Onsager's bound for 240 fermions with eight internal states around a charge 240

In atomic units and in the continuum, 240 fermions of unit mass, each with eight internal states, around a fixed charge 240 have H = Σ (pᵢ²/2 − 240/rᵢ) + Σ 1/rᵢⱼ, with 28680 pairs. Bound the lowest energy E.

Final and intermediate bounds are rounded outwards (lower ones down, upper ones up), with their coefficients rounded in the safe direction. Gaps and percentages come from the printed numbers.

1. Bare shells. The repulsion is positive and can be dropped. The levels −28800/n², with 8n² places each, fill as 8, 32, 72, 128, so E ≥ −28800·(8 + 32/4 + 72/9 + 128/16) = −921600.

2. Screened shells. Let v = δ/(e^(δr) − 1). Lowering the centrifugal 1/r² to v² + δv makes −240v solvable (Eckart), with levels −(240/n − nδ/2)²/2 for all ℓ < n. Once n²δ ≥ 480 a level counts as 0, which is higher. Their filled sum is at least
S = −4(240 − δ/2)² − 16(120 − δ)² − 36(80 − 3δ/2)² − 64(60 − 2δ)² = −921600 + 28800δ − 354δ².
A cloud with potential Q(1/r − v) turns p²/2 − 240/r into Q/240 of the screened operator plus 1 − Q/240 of the bare one, and each is filled separately.

3. One kernel for everything. The kernel w = 1/r − v has a positive Fourier transform (Mathieu's inequality), and w(0) = δ/2. So the w-energy of 240 unit charges and a central −Q, self-energies included, isn't negative: Σ 1/rᵢⱼ ≥ QΣ w(rᵢ) − (240 + Q²)δ/4. Here and below, the rows show the best Q from a scan of integers, and a few others.
Q = 120: E ≥ (1/2)S − (1/2)·921600 − (240/4 + 14400/4)δ ≥ −921600 + 10740δ − 177δ², at least −758700 for δ = 30.
Q = 160: E ≥ (2/3)S − (1/3)·921600 − (240/4 + 25600/4)δ ≥ −921600 + 12740δ − 236δ², at least −749700 for δ = 27.
Q = 240: E ≥ S − (240/4 + 57600/4)δ ≥ −921600 + 14340δ − 354δ², at least −776400 for δ = 20.

4. Onsager's inequality. The kernel (1 − e^(−μr))/r < 1/r is positive definite, and completing its square about a potential u(r)/r with u(0) = 0 gives Σ 1/rᵢⱼ ≥ Σ u(rᵢ)/rᵢ − ½∫(u′² + u″²/μ²)dr − 120μ. For u = Q(1 − rv) the integral term is Q²(δ + δ³/(5μ²))(15 − π²)/36, and (15 − π²)/36 < 1/7. The best μ/δ is near (Q²/2100)^(1/3).
Q = 120, μ = 1.9δ: E ≥ (1/2)S − (1/2)·921600 − (14400/7 + 14400/(35·1.9²) + 240·1.9/2)δ ≥ −921600 + 12000δ − 177δ², at least −718300 for δ = 34.
Q = 180, μ = 2.5δ: E ≥ (3/4)S − (1/4)·921600 − (32400/7 + 32400/(35·2.5²) + 240·2.5/2)δ ≥ −921600 + 16520δ − 265.5δ², at least −664700 for δ = 31.
Q = 240, μ = 3δ: E ≥ S − (57600/7 + 57600/(35·3²) + 240·3/2)δ ≥ −921600 + 20020δ − 354δ², at least −638600 for δ = 28.

5. A trial state. For this bound, take the filling 1s⁸ 2p²⁴ 2s⁸ 3d⁴⁰ 3s⁸ 3p²⁴ 4f⁵⁶ 4s⁸ 4p²⁴ 4d⁴⁰, which needn't be the atom's own. Average over determinants and drop exchange. By Newton's theorem each pair repels by at most ⟨1/r⟩ of its later member, so each subshell sees a point charge Z* and can be hydrogenic. Within a nodeless one there is a further factor 1 − C(4n, 2n)/16ⁿ, at most 5/8 for 1s, 0.73 for 2p, 0.78 for 3d and 0.81 for 4f. Some combination of hydrogenic 3d and 4d is orthogonal to the 3d already chosen, and serves as 4d with energy at most −Z*²/32; likewise for 2s, 3s, 3p, 4s and 4p.
1s⁸: Z* = 240 − 3.5·5/8 = 237.8125, energy −8·237.8125²/2 ≤ −226219
2p²⁴: Z* = 240 − 8 − 11.5·0.73 = 223.605, energy −24·223.605²/8 ≤ −149997
2s⁸: Z* = 240 − 32 − 3.5 = 204.5, energy −8·204.5²/8 ≤ −41820
3d⁴⁰: Z* = 240 − 40 − 19.5·0.78 = 184.79, energy −40·184.79²/18 ≤ −75882
3s⁸: Z* = 240 − 80 − 3.5 = 156.5, energy −8·156.5²/18 ≤ −10885
3p²⁴: Z* = 240 − 88 − 11.5 = 140.5, energy −24·140.5²/18 ≤ −26320
4f⁵⁶: Z* = 240 − 112 − 27.5·0.81 = 105.725, energy −56·105.725²/32 ≤ −19561
4s⁸: Z* = 240 − 168 − 3.5 = 68.5, energy −8·68.5²/32 ≤ −1173
4p²⁴: Z* = 240 − 176 − 11.5 = 52.5, energy −24·52.5²/32 ≤ −2067
4d⁴⁰: Z* = 240 − 200 − 19.5 = 20.5, energy −40·20.5²/32 ≤ −525
The sum is −554449, and rounding up, E ≤ −554400.

Result: −638600 ≤ E ≤ −554400. Relative to the trial state's total binding, 554400, the gaps are 66.2% (no repulsion), 35.2% (Onsager, one kernel) and 15.2% (Onsager). Screening with Q = 240 closes 77.1% of the first gap.

Uncertified slack: at Q = 240 and δ = 28 the true one-particle levels are 1s⁸ −25538, 2s⁸ −4232, 2p²⁴ −4168, 3s⁸ −722, 3p²⁴ −666, 3d⁴⁰ −546, 4s⁸ −8.0, with 120 left near zero. They sum to about −381856, against S ≈ −392736, so step 2 loses 10880. A numerical mean field with exchange gives −584001, which is 29601 below the trial bound. That leaves 43719 of the gap 84200 to Onsager's step and that estimate's own error.

Second case. 240 fermions of unit mass, each with eight internal states, around a fixed charge 270 have H = Σ (pᵢ²/2 − 270/rᵢ) + Σ 1/rᵢⱼ, with 28680 pairs.

1. Bare shells. The levels −36450/n², with 8n² places each, fill as 8, 32, 72, 128, so E ≥ −36450·(8 + 32/4 + 72/9 + 128/16) = −1166400.

2. Screened shells. Their filled sum is at least
S = −4(270 − δ/2)² − 16(135 − δ)² − 36(90 − 3δ/2)² − 64(135/2 − 2δ)² = −1166400 + 32400δ − 354δ².

3. Onsager's inequality. The kernel (1 − e^(−μr))/r < 1/r is positive definite, and completing its square about a potential u(r)/r with u(0) = 0 gives Σ 1/rᵢⱼ ≥ Σ u(rᵢ)/rᵢ − ½∫(u′² + u″²/μ²)dr − 120μ. The best μ/δ is near (Q²/2100)^(1/3).
Q = 120, μ = 1.9δ: E ≥ (4/9)S − (5/9)·1166400 − (14400/7 + 14400/(35·1.9²) + 240·1.9/2)δ ≥ −1166400 + 12000δ − 157.4δ², at least −937700 for δ = 38.
Q = 180, μ = 2.5δ: E ≥ (2/3)S − (1/3)·1166400 − (32400/7 + 32400/(35·2.5²) + 240·2.5/2)δ ≥ −1166400 + 16520δ − 236δ², at least −877300 for δ = 35.
Q = 240, μ = 3δ: E ≥ (8/9)S − (1/9)·1166400 − (57600/7 + 57600/(35·3²) + 240·3/2)δ ≥ −1166400 + 20020δ − 314.7δ², at least −848100 for δ = 32.
Q = 270, μ = 3.3δ: E ≥ S − (72900/7 + 72900/(35·3.3²) + 240·3.3/2)δ ≥ −1166400 + 21390δ − 354δ², at least −843300 for δ = 30.

4. A trial state.
1s⁸: Z* = 270 − 3.5·5/8 = 267.8125, energy −8·267.8125²/2 ≤ −286894
2p²⁴: Z* = 270 − 8 − 11.5·0.73 = 253.605, energy −24·253.605²/8 ≤ −192946
2s⁸: Z* = 270 − 32 − 3.5 = 234.5, energy −8·234.5²/8 ≤ −54990
3d⁴⁰: Z* = 270 − 40 − 19.5·0.78 = 214.79, energy −40·214.79²/18 ≤ −102521
3s⁸: Z* = 270 − 80 − 3.5 = 186.5, energy −8·186.5²/18 ≤ −15458
3p²⁴: Z* = 270 − 88 − 11.5 = 170.5, energy −24·170.5²/18 ≤ −38760
4f⁵⁶: Z* = 270 − 112 − 27.5·0.81 = 135.725, energy −56·135.725²/32 ≤ −32237
4s⁸: Z* = 270 − 168 − 3.5 = 98.5, energy −8·98.5²/32 ≤ −2425
4p²⁴: Z* = 270 − 176 − 11.5 = 82.5, energy −24·82.5²/32 ≤ −5104
4d⁴⁰: Z* = 270 − 200 − 19.5 = 50.5, energy −40·50.5²/32 ≤ −3187
The sum is −734522, and rounding up, E ≤ −734500.

Result: −843300 ≤ E ≤ −734500. Relative to the trial state's total binding, 734500, the gaps are 58.8% (no repulsion) and 14.8% (Onsager). Screening with Q = 270 closes 74.8% of the first gap.

Uncertified slack: at Q = 270 and δ = 30 the true one-particle levels are 1s⁸ −32513, 2s⁸ −5513, 2p²⁴ −5439, 3s⁸ −1013, 3p²⁴ −947, 3d⁴⁰ −808, 4s⁸ −28, with 120 left near zero. They sum to about −498120, against S ≈ −513000, so step 2 loses 14880. A numerical mean field with exchange gives −772839, which is 38339 below the trial bound. That leaves 55581 of the gap 108800 to Onsager's step and that estimate's own error.